Blume–Emery–Griffiths model on the trillium lattice, with J₁, K₁ and D

The infinite trillium lattice has sites (2,1,−1), (0,0,0), (−1,2,1), (1,−1,2), repeated with periods (4,0,0), (0,4,0) and (0,0,4), with metric R² = x² + y² + z². Each site has a spin S = 0 or ±1, and H = Σ J SᵢSⱼ + Σ K Sᵢ²Sⱼ² + Σ D Sᵢ², counting each pair once, with couplings labelled by symmetry class.

class | R² | example | pairs per site
1 | 6 | (2,1,−1) to (0,0,0) | 3

Bound the ground-state energy per site, E₀, for (J₁, K₁, D) = (4, 1, −1), (−3, 1, 3), (−1, 1, 1) and (1, −1, 1).

With spatial averages Q = ⟨S²⟩, C = ⟨SᵢSⱼ⟩ and X = ⟨Sᵢ²Sⱼ²⟩, the energy per site is E = 3J₁C₁ + 3K₁X₁ + DQ. An inequality that holds in every state of a small cluster can be averaged over all the cluster's symmetry images. That makes it a linear constraint on these moments in any configuration, periodic or not. Below, a, b, c, … are the values on a cluster's sites, in order, and brackets give the classes of their pairs. Each step adds a constraint that the last optimum violates, and minimizes E again. The steps were picked from a wider search, with the final certificate known.

For (4, 1, −1), E = −Q + 12C₁ + 3X₁. Term by term, E ≥ −13 at the moments (Q, C₁, X₁) = (1, −1, 0).
On the pair a (2,1,−1), b (0,0,0) [in class 1], ab + a²b² ≥ 0 in all 3² states, so L₁ = C₁ + X₁ ≥ 0. It was −1 at the last optimum; now linear programming gives E ≥ −10 at (1, −1, 1).
On the equilateral triangle a (−2,1,−1), b (0,0,0), c (−1,2,1) [all pairs in class 1], 2a² + 2b² + 2c² + 3ab + 3ac + 3bc − a²b² − a²c² − b²c² ≥ 0 in all 3³ states, so L₂ = 2Q + 3C₁ − X₁ ≥ 0. It was −2; now E ≥ −11/2 at (1, −1/2, 1/2).
On the sites of L₁, −a² − b² + a²b² ≥ −1 in all 3² states, so L₃ = 1 − 2Q + X₁ ≥ 0. It was −1/2; now E ≥ −11/3 at (2/3, −1/3, 1/3).
The certificate is E + 11/3 = (5/2)L₁ + (19/6)L₂ + (11/3)L₃, in which no term is negative. From above, a search of periodic cells suggests S = −1 where z ≡ 0 mod 3; S = +1 for 2; otherwise S = 0 (12-site cell). Per cell SᵢSⱼ sums to −12 over 36 pairs, which matches the optimum, so E₀ = −11/3.
Relative to the ordering energy (a uniformly random configuration’s energy minus this one’s), 2/3 + 11/3 = 13/3, the gap went 215%, 146%, 42%, 0, and dropping one constraint reopens it to 19% (L₁), 146% (L₂) or 42% (L₃). For general couplings the multipliers are (6K₁ + D)/2 on L₁, (6J₁ − 6K₁ − D)/6 on L₂ and (3J₁ − 3K₁ − 2D)/3 on L₃. Varying K₁ alone, the proof holds for 1/6 ≤ K₁ ≤ 25/6. Below 1/6 the structure is beaten by S = −1 where y ≡ 1 mod 2; otherwise S = +1 (4-site cell), with moments (1, −1/3, 1).

For (−3, 1, 3), E = 3Q − 9C₁ + 3X₁. With L₁ to L₃, E ≥ −9 at (0, 1, 0).
On the sites of L₁, the integer N = a−b has ⟨N⟩ = 0 and ⟨N²⟩ = 2Q − 2C₁, so N(N−1) ≥ 0 gives L₄ = Q − C₁ ≥ 0. It was −1; now E ≥ −3 at (1/2, 1/2, 0).
The certificate is E + 3 = 3L₃ + 9L₄. Take S = −1 everywhere. Per cell SᵢSⱼ sums to 12 over 12 pairs, and the moments are (1, 1, 1), so E₀ = −3.
Relative to the ordering energy, 10/3 + 3 = 19/3, the gap went 95%, 0, and dropping one constraint reopens it to 47% (L₃) or 95% (L₄).

For (−1, 1, 1), E = Q − 3C₁ + 3X₁. With L₁ to L₄, E ≥ −1 at (1/2, 1/2, 0).
On the sites of L₁, −ab + a²b² ≥ 0 in all 3² states, so L₅ = −C₁ + X₁ ≥ 0. It was −1/2; now E ≥ 0 at (0, 0, 0).
The certificate is E = L₄ + 2L₅ + X₁. Take S = 0 everywhere. Per cell SᵢSⱼ sums to 0 over 12 pairs, which matches the optimum, so E₀ = 0.
Relative to the ordering energy, 2, the gap went 50%, 0, and dropping one constraint reopens it to 50% (L₅). Dropping just L₄ costs nothing. As Q = L₄ − L₅ + X₁, and Q ≥ 0 always, any configuration within ε of E₀ has 0 ≤ Q ≤ ε.

For (1, −1, 1), E = Q + 3C₁ − 3X₁. With L₁ to L₅, E ≥ −3 at (1, −1/3, 1).
The certificate is E + 3 = L₂ + (1 − Q) + 2(1 − X₁). Take S = −1 where y ≡ 1 mod 2; otherwise S = +1 (4-site cell). Per cell SᵢSⱼ sums to −4 over 12 pairs, which matches the optimum, so E₀ = −3.
Relative to the ordering energy, −2/3 + 3 = 7/3, dropping one constraint reopens the gap to 129% (L₂). For general couplings the multipliers are J₁ on L₂, 2J₁ − D on (1 − Q) and −J₁ − 3K₁ on (1 − X₁). Varying D alone, the proof holds for D ≤ 2.

The searches whose results were kept took 0.2 s.